Bound states of a tree with two attractive vertices and four leads

The wires are BE, DF, FG, GH of length 1; GJ of length 2; AB, BC, BD, FI, HK, IL of length 3. Half-infinite leads start at E (two of them), G and K. A continuous ψ has the energy ∫ψ′² + Σαψ(vertex)², with α = −1 at K; α = −1/2 at H; α = 0 at A, C, G and J; α = 1 at B, D and F; α = 2 at L; α = 3 at E and I. Count the levels λ = −κ² below the continuum, and bound them.

Bounds on λ and κ are rounded outwards (lower ones down, upper ones up), and for the supersolution κ coth κℓ is rounded down and κ/sinh κℓ up. Percentages come from the printed bounds, and are rounded up.

For given vertex values, named after the vertices, the least energy is approached with ψ linear on the wires and nearly constant on the leads:

A²/3 + 3B² + C²/3 + 7D²/3 + 4E² + 10F²/3 + 5G²/2 + 5H²/6 + 11I²/3 + J²/2 − 2K²/3 + 7L²/3 − 2AB/3 − 2BC/3 − 2BD/3 − 2BE − 2DF − 2FG − 2FI/3 − 2GH − GJ − 2HK/3 − 2IL/3
= (1/3)(A − B)² + (1/3)(C − B)² + 4(E − B/4)² + (25/12)(B − 4D/25)² + (57/25)(D − 25F/57)² + (1/2)(J − G)² − (2/3)(K + H/2)² + (H − G)² + (G − F)² + (36/19)(F − 19I/108)² + (1169/324)(I − 108L/1169)² + (8075/3507)L².

With one negative square, there is exactly one negative level.

Cutting every wire at its midpoint lowers all levels, and forcing ψ = 0 at a vertex's neighbours raises the lowest. Either way, each attractive vertex is left at the centre of a star, whose κ solves one equation.

vertex | cut star | pinned star
H | κ[tanh(κ/2) + tanh(3κ/2)] = 1/2, κ ≤ 0.538 | unbound: Σ1/ℓ = 4/3 ≥ 1/2
K | κ[1 + tanh(3κ/2)] = 1, κ ≤ 0.587 | κ[1 + coth(3κ)] = 1, κ ≥ 0.47

So −0.345 ≤ λ₁ ≤ −0.220.

For given vertex values, the least energy plus κ²∫ψ² is a quadratic form. Its matrix Q has the diagonal α + κ×(leads) + Σκ coth κℓ and the off-diagonals −κ/sinh κℓ. At κ = 0.51, (κ coth κℓ, κ/sinh κℓ) is (1.085, 0.958) for ℓ = 1; (0.662, 0.423) for ℓ = 2; (0.560, 0.232) for ℓ = 3. Rounded down and applied to (1, 1, 1, 1, 1, 2, 6, 16, 1, 4, 54, 1), Q gives

A: 0.560×1 − 0.232×1 = 0.328
B: 3.765×1 − 0.232×(1 + 1 + 1) − 0.958×1 = 2.111
C: 0.560×1 − 0.232×1 = 0.328
D: 2.645×1 − 0.232×1 − 0.958×2 = 0.497
E: 5.105×1 − 0.958×1 = 4.147
F: 3.730×2 − 0.958×(1 + 6) − 0.232×1 = 0.522
G: 3.342×6 − 0.958×(2 + 16) − 0.423×4 = 1.116
H: 1.145×16 − 0.958×6 − 0.232×54 = 0.044
I: 4.120×1 − 0.232×(2 + 1) = 3.424
J: 0.662×4 − 0.423×6 = 0.11
K: 0.070×54 − 0.232×16 = 0.068
L: 2.560×1 − 0.232×1 = 2.328

Such a positive vector with no negative row (a supersolution) makes Q positive semidefinite, so λ₁ ≥ −0.2601. In general Q has one negative pivot for each level below −κ². Take the pivots from A to L.

At κ = 0.508 they are 0.559, 3.66, 0.544, 2.63, 4.84, 3.38, 3.07, 0.844, 4.10, 0.582, 0.00034, 2.55, and at 0.507 the negative one is K's −0.0017, so −0.2581 ≤ λ₁ ≤ −0.2570.

Against that upper bound, κ² of the deepest cut star overstates the binding energy by at most 35%, and the supersolution, with κ set just above the numerical ground state's, overstates it by at most 1.3%.

With R the inverse of the zero-energy form's matrix, changing one α by −1/Rᵥᵥ makes that form singular, and a level passes through zero.

vertex | α | Rᵥᵥ | the count becomes
A | 0 | 3.494 | 2 for α < about −0.286
B | 1 | 0.4939 | 2 for α < about −1.02
C | 0 | 3.494 | 2 for α < about −0.286
D | 1 | 175/323 | 2 for α < −148/175 ≈ −0.846
E | 3 | 0.2809 | 2 for α < about −0.560
F | 1 | 228/425 | 2 for α < −197/228 ≈ −0.864
G | 0 | 653/425 | 2 for α < −425/653 ≈ −0.651
H | −1/2 | 1078/425 | 2 for α < −482/539 ≈ −0.894
I | 3 | 0.2809 | 2 for α < about −0.560
J | 0 | 3.536 | 2 for α < about −0.283
K | −1 | −368/425 | 0 for α ≥ 57/368 ≈ 0.155
L | 2 | 0.4343 | 2 for α < about −0.303